The magnetization curve of the spin-(½, 3/2, ½, ½) Heisenberg chain with bond pattern J, J, J′, J′

Each cell n ∈ ℤ has spins aₙ, bₙ, cₙ and dₙ of lengths ½, 3/2, ½ and ½ (ħ = 1), and

H = H₀ − h Sᶻ_total, with H₀ = Σₙ [aₙ·bₙ + bₙ·cₙ + 0.5 (cₙ·dₙ + dₙ·aₙ₊₁)].

Bound M, the ground state's Sᶻ per cell, for h ≥ 0.

Bounds on energies, M and h are rounded outwards (lower ones down, upper ones up). Widths come from the printed bounds.

Let e(h) be the ground-state energy per cell. At h = 1.25, the translates of

K = a₂·b₂ + b₂·c₂ + 0.2 c₁·d₁ + 0.3 c₂·d₂ + 0.3 d₁·a₂ + 0.2 d₂·a₃ − 1.2 aᶻ₂ − 0.05 aᶻ₃ − 1.25 bᶻ₂ − 0.1 cᶻ₁ − 1.15 cᶻ₂ − 0.625 dᶻ₁ − 0.625 dᶻ₂

add up to H. The lowest sectors of K begin at −3.925 for total Sᶻ = ½ (56 states), −3.912 for 3/2 (42), −3.850 for 5/2 (22) and −3.398 for 7/2 (7). So e(1.25) ≥ −3.925.

Below, L ≤ e comes in the same way from clusters of up to ten spins, with optimized weights. These are separate certificates, which are not printed, and L(1.25) = −3.9044 improves on the bound from K. A matrix-product state with ⟨H₀⟩ ≤ ε and magnetization m (both rounded safely) gives e ≤ U = ε − hm, rounded up. Reversing all spins shows that M ≥ 0 for h > 0. A ground state at h is a trial state at h′, so (h′ − h)M ≤ U(h) − L(h′), and the best h′ on each side gives the last column. A cluster certificate proves M = 3 for h > 2.694.

h | ε | m | U | L | proved M
0 | −2.6541 | 1 | −2.6541 | −2.6558 | within ±1.01
0.25 | −2.65419 | 1 | −2.90419 | −2.90445 | 0.9935 to 1.0002
0.5 | −2.65419 | 1 | −3.15419 | −3.15433 | 0.9989 to 1.0003
0.75 | −2.65419 | 1 | −3.40419 | −3.40431 | 0.99948 to 1.00042
1 | −2.65419 | 1 | −3.65419 | −3.65433 | 0.9997 to 1.0009
1.25 | −2.65419 | 1 | −3.90419 | −3.9044 | 0.9998 to 1.0021
1.5 | −2.65419 | 1 | −4.15419 | −4.15471 | 0.99 to 1.13
1.75 | −1.5671 | 1.6359 | −4.4299 | −4.4343 | 1.10 to 1.98
2 | −0.92356 | 2 | −4.92356 | −4.92367 | 1.957 to 2.001
2.25 | −0.92356 | 2 | −5.42356 | −5.4236 | 1.99956 to 2.00040
2.5 | −0.92356 | 2 | −5.92356 | −5.92366 | 1.99 to 2.31
2.75 | 1.75 | 3 | −6.5 | −6.5 | 3

The trial energy −2.65419 − h exceeds L(0.25) by at most 0.00026 and L(1.5) by at most 0.00052, so 1 − 0.00026/(h − 0.25) ≤ M ≤ 1 + 0.00052/(1.5 − h) in between. For 0.375 ≤ h ≤ 1.125, this keeps M within 0.9979 to 1.0014, where 1 is 1/3 of saturation. The trial state at h = 0.25 has, averaged over n, ⟨aᶻₙ⟩ = −0.244, ⟨bᶻₙ⟩ = 1.014, ⟨cᶻₙ⟩ = −0.244, ⟨dᶻₙ⟩ = 0.474, ⟨aₙ·bₙ⟩ = −1.216, ⟨bₙ·cₙ⟩ = −1.216, ⟨cₙ·dₙ⟩ = −0.223 and ⟨dₙ·aₙ₊₁⟩ = −0.223.

The trial energy −0.92356 − 2h exceeds L(2) by at most 0.00011 and L(2.5) by at most 0.0001, so 2 − 0.00011/(h − 2) ≤ M ≤ 2 + 0.0001/(2.5 − h) in between. For 2.125 ≤ h ≤ 2.375, this keeps M within 1.9991 to 2.0008, where 2 is 2/3 of saturation. The trial state at h = 2 has, averaged over n, ⟨aᶻₙ⟩ = 0.177, ⟨bᶻₙ⟩ = 1.154, ⟨cᶻₙ⟩ = 0.177, ⟨dᶻₙ⟩ = 0.492, ⟨aₙ·bₙ⟩ = −0.487, ⟨bₙ·cₙ⟩ = −0.487, ⟨cₙ·dₙ⟩ = 0.050 and ⟨dₙ·aₙ₊₁⟩ = 0.050.

At h = 0.75, the rows 0.25 and 1.25 give (−2.90445 + 3.40419)/0.5 ≤ M ≤ (−3.40419 + 3.9044)/0.5. That interval depends on the cluster (a run of sites in the order a₁, b₁, c₁, d₁, a₂, …) as follows.

best of up to three clusters of each length, by the sum of both L | L(0.25) | L(1.25) | M(0.75) | width, as a part of saturation | time
d₁…d₂ | −2.9121 | −3.938 | 0.984 to 1.068 | 2.8% | 0.05 s
c₁…d₂ | −2.906 | −3.9066 | 0.9963 to 1.0049 | 0.29% | 0.1 s
b₁…d₂ | −2.90498 | −3.9057 | 0.9984 to 1.0031 | 0.16% | 0.4 s
a₁…d₂ | −2.90496 | −3.90455 | 0.9984 to 1.0008 | 0.080% | 0.7 s
d₁…d₃ | −2.90445 | −3.90441 | 0.99948 to 1.00044 | 0.032% | 0.9 s
first table (up to 10 spins) | −2.90445 | −3.9044 | 0.99948 to 1.00042 | 0.031% | 3 s

The rounded table can't prove an exactly flat plateau, but it limits how wide one can be. A state of magnetization M has ⟨H₀⟩ ≥ L + hM for every row of the first table. To be a ground state it must lie at or below every trial energy, which is possible only between the fields listed here for chosen values of M.

M | ⟨H₀⟩ ≥ | lowest h | highest h
0 | −2.6558 | 0 | (−2.65419 + 2.6558)/1 ≤ 0.01
1 | −2.65431 | 0 | (−1.5671 + 2.65431)/(1.6359 − 1) ≤ 1.71
2 | −0.9236 | (−0.9236 + 1.5671)/(2 − 1.6359) ≥ 1.76 | (1.75 + 0.9236)/(3 − 2) ≤ 2.68